Quantum Max Cut on a graph with 12 vertices and 21 edges

On 12 qubits, hᵢⱼ = (1 − SWAPᵢⱼ)/2 projects on a singlet. Bound the top eigenvalue λ of Σ hᵢⱼ over the 21 edges 1–2, 1–6, 1–7, 2–3, 2–10, 3–4, 3–9, 3–12, 4–5, 4–9, 4–11, 5–6, 5–12, 6–7, 7–8, 8–9, 8–11, 9–10, 10–11, 10–12, 11–12.

Bounds are rounded outwards (lower ones down, upper ones up). Percentages come from the printed bounds, and the share of λ that the matching achieves is rounded down.

Any state's score bounds λ from below. A maximum cut, {1,3,4,6,8,10,12} | {2,5,7,9,11}, misses 1–6, 3–4, 3–12, 10–12, and scores 17/2 as a product state. Singlets on the matching 1–2, 3–12, 4–11, 5–6, 7–8, 9–10 leave 1/4 on the other edges, and score 6 + 15/4 = 9.75.

From above, a star of d edges has Σh ≤ (d+1)/2, so the positive parts of 2⟨h⟩ − 1 form a fractional matching. Its dual, yᵢ + yⱼ ≥ 1 with y = 1/2 on every vertex, gives λ ≤ (21 + 6)/2 = 13.5.

Squares of Hermitian operators are nonnegative, and expand by h² = h and {hᵢⱼ, hᵢₖ} = (hᵢⱼ + hᵢₖ − hⱼₖ)/2. Images are under the 6 symmetries generated by (1 7 6)(2 8 5)(3 9 4)(10 11 12) and (3 10)(4 11)(5 8)(6 7)(9 12).
  (10 − 7h₁,₂ − 4(h₂,₃ + h₂,₁₀))² = 100 − 63h₁,₂ − 42(h₂,₃ + h₂,₁₀) − 14(h₁,₃ + h₁,₁₀) − 8h₃,₁₀, weight 4, 3 images
  (9 − 3(h₂,₃ + h₃,₄ + h₃,₉) − 5h₃,₁₂)² = 81 − 28.5(h₂,₃ + h₃,₄ + h₃,₉) − 42.5h₃,₁₂ − 4.5(h₂,₄ + h₂,₉ + h₄,₉) − 7.5(h₂,₁₂ + h₄,₁₂ + h₉,₁₂), weight 3, 6 images
  (3 − 2(h₁,₆ + h₁,₇ + h₆,₇))² = 9 − 6(h₁,₆ + h₁,₇ + h₆,₇), weight 43
  (3 − 2(h₃,₄ + h₃,₉ + h₄,₉))² = 9 − 6(h₃,₄ + h₃,₉ + h₄,₉), weight 12, 2 images
The weighted sum is ≥ 0, with constant 3×4×100 + 6×3×81 + 43×9 + 2×12×9 = 3261. Dropping non-edges, each coefficient of −h should reach 256:
  1–2, 5–6, 7–8: 4×63 = 252, short by 4 each
  1–6, 1–7, 6–7: 43×6 = 258
  2–3, 2–10, 4–5, 5–12, 8–9, 8–11: 4×42 + 3×28.5 = 253.5, short by 2.5 each
  3–4, 3–9, 4–9, 10–11, 10–12, 11–12: 2×3×28.5 + 3×4.5 + 12×6 = 256.5
  3–12, 4–11, 9–10: 2×3×42.5 = 255, short by 1 each
Since h ≤ 1, λ ≤ (3261 + 30)/256 < 12.8555.

Diagonalization certifies 11.80731 ≤ λ ≤ 11.80732. Measured from the lower end, the stars are 14% off and these squares 8.9%. At level k of a hierarchy, a semidefinite program finds the best sum of squares of degree-k polynomials in Paulis or swaps:
  Pauli level 1 (14 moments): λ ≤ 17.2180, 46% off
  swap level 1 (279 moments): λ ≤ 12.1270, 2.7% off
  Pauli level 2 (279 moments, 0.2 s): λ ≤ 11.9308, 1.0% off
  swap level 1 plus products of two edges (1462 moments, 4 s): λ ≤ 11.80732, <0.001% off

Uncertified ⟨h⟩ at swap level 1 (in brackets, the top eigenstate), for one edge of each symmetry class: 0.73 (0.75) on 1–2, 0.49 (0.45) on 1–6, 0.60 (0.57) on 2–3, 0.45 (0.44) on 3–4, 0.73 (0.72) on 3–12.

Total spin 6 scores 0. For each lower total spin S, the top eigenvalue, and its bound from swap level 1 with ⟨hS²⟩ = S(S+1)⟨h⟩ imposed:
  S = 5, irrep [11,1], dimension 12 − 1 = 11: x/2 ≈ 3.257, where x³ − 13x² + 51x − 57 = 0; bound 3.359
  S = 4, irrep [10,2], dimension 66 − 12 = 54: 5.939; bound 6.367
  S = 3, irrep [9,3], dimension 220 − 66 = 154: 8.285; bound 8.753
  S = 2, irrep [8,4], dimension 495 − 220 = 275: 10.021; bound 10.509
  S = 1, irrep [7,5], dimension 792 − 495 = 297: 11.210; bound 11.662
  S = 0, irrep [6,6], dimension 924 − 792 = 132: 11.807; bound 12.093
Only S = 0 has a bound reaching λ.

By the printed squares alone, the matching achieves 9.75/12.8555 ≥ 75.8% of λ.